Closed-walk bounds for the Γ-matrix Kitaev model on a four-coordinated tetragonal net, K = (2, 3)

Spins 3/2, each with five anticommuting Hermitian matrices Γ that square to 1, sit on an infinite four-coordinated tetragonal net. Its 3D cell has eight sites (A1 to A8), and A4(0,0,−1) is A4 shifted by (0,0,−1) cells. Each cell's 16 bonds form two symmetry classes:
class 1, K₁ = 2: A1–A4, A1–A4(0,0,−1), A2–A3, A2–A3(0,0,1), A5–A7, A5–A7(0,0,1), A6–A8, A6–A8(0,0,−1) (making chains)
class 2, K₂ = 3: A1–A2, A1–A2(−1,0,0), A3–A6, A3–A6(0,1,1), A4–A5, A4–A5(0,1,0), A7–A8, A7–A8(−1,0,1) (making chains)
A site uses a different Γ for each of its bonds in H = Σ K ΓᵢΓⱼ. Bound the ground-state energy per site, e, without assuming a flux sector.

Bounds are rounded outwards (lower ones down, upper ones up). Gaps come from the printed bounds.

Kitaev's mapping turns H into free Majorana fermions with conserved bond signs uᵢⱼ = −uⱼᵢ = ±1. For the best signs, e = −⟨|ε|⟩/2, averaged over the eigenvalues ε of Mᵢⱼ = iKuᵢⱼ. Row sums show |ε| ≤ 10. The moments μₙ = ⟨εⁿ⟩ count closed walks, and odd loops cancel against their reverses. Let w₁, w₂, w₃, w₄, w₅ be the mean product of iu around these loops, from −1 (π flux) to 1:
w₁: A1–A4–A5–A7–A5(0,0,−1)–A4(0,0,−1), eight hexagons a cell
w₂: A1–A2–A1(1,0,0)–A4(1,0,0)–A1(1,0,1)–A2(0,0,1)–A1(0,0,1)–A4, eight octagons a cell
w₃: A1–A2–A3–A6(0,1,1)–A8(0,1,0)–A7(0,1,0)–A5(0,1,0)–A4, eight octagons a cell
w₄: A1–A2–A3–A6–A8–A7–A5–A4, eight octagons a cell
w₅: A1–A2–A3(0,0,1)–A6(0,0,1)–A8–A7–A5–A4, four octagons a cell
With ΣK² = 26 at A1,
  μ₂ = 26
  μ₄ = 1158
  μ₆ = 60788 + 1728w₁
  μ₈ = 3467782 + 281088w₁ + 20736w₂ + 20736w₃ + 20736w₄ + 10368w₅
  μ₁₀ = 208179036 + 31487040w₁ + 4043520w₂ + 4043520w₃ + 4043520w₄ + 2021760w₅ + 2145600v
where −1 ≤ v ≤ 1 averages the 120 further loops a cell that 10 steps can trace.

Cauchy–Schwarz gives e ≥ −√μ₂/2 ≥ −2.5496. An even polynomial that touches t = |ε| from above at 3 and 8 uses more:
  83520 + 13465t² − 170t⁴ + t⁶ − 63888t = (t − 3)²(t − 8)²(145 + 22t + t²) ≥ 0.
Averaging gives 63888⟨|ε|⟩ ≤ 297538 + 1728w₁, which is at most 299266, at w₁ = 1. So e ≥ −13603/5808 > −2.3422.

For a trial sector, take u = 1 along each bond as listed, but −1 on A1–A4(0,0,−1), A2–A3(0,0,1), A5–A7(0,0,1), A6–A8(0,0,−1), A1–A2(−1,0,0) and A3–A6, repeated in every cell. Then w₁ = 1, w₂ = 1, w₃ = −1, w₄ = −1 and w₅ = −1, and this sector has μ₄ = 1158 and μ₆ = 62516. Hölder's inequality gives e ≤ −√(μ₂³/μ₄)/2 ≤ −1.9479, and polynomials under |ε| of degree 8, 12 and 32 give −2.1494, −2.2092 and −2.2537. An uncertified band sum is −2.2633.

Any even polynomial above |ε| on [0, 10] bounds e from below once every loop is given its worst flux. A linear program picks one of each degree, and Sturm's theorem checks it. The last two columns describe the uncertified optimum, and like the gap they use the loop relations.
degree | loop types | e ≥ | with loop relations | relative gap to −2.2537 | touches at t | w₁, w₂, w₃, w₄
2 | 0 | −2.5496 | −2.5496 | 13% | 5.1 | –
4 | 0 | −2.4332 | −2.4332 | 8.0% | 4.4, 10.0 | –
6 | 1 | −2.3366 | −2.3366 | 3.7% | 3.2, 7.5 | 1
8 | 5 | −2.3240 | −2.3200 | 2.9% | 2.9, 7.1, 10.0 | 1, 1, −1, −1
10 | 15 | −2.3104 | −2.2997 | 2.0% | 2.4, 5.9, 8.3 | 1, 1, −1, −1
12 | 66 | −2.3104 | −2.2939 | 1.8% | 2.2, 5.5, 8.0, 10.0 | 1, 1, −1, −1
14 | 338 | −2.3104 | −2.2852 | 1.4% | 1.9, 4.7, 7.2, 8.6 | 0.96, 0.91, −0.96, −0.96
Two loops of type 1 merge into one of type 2, whose sign is their product. That relation requires 2w₁ − w₂ ≤ 1. Without the relations, the optimum at degree 8 has w₁ = 1 and w₂ = −1, which makes the left side 3.

The best lower bound is the table's entry for degree 14 with loop relations, from a separate polynomial that isn't printed. So −2.2852 ≤ e ≤ −2.2537. The 0.0315 between the bounds is too wide for this energy argument to fix the sign of w₁, w₂ or w₃. Only w₁, w₂ and w₃ were tested in this way.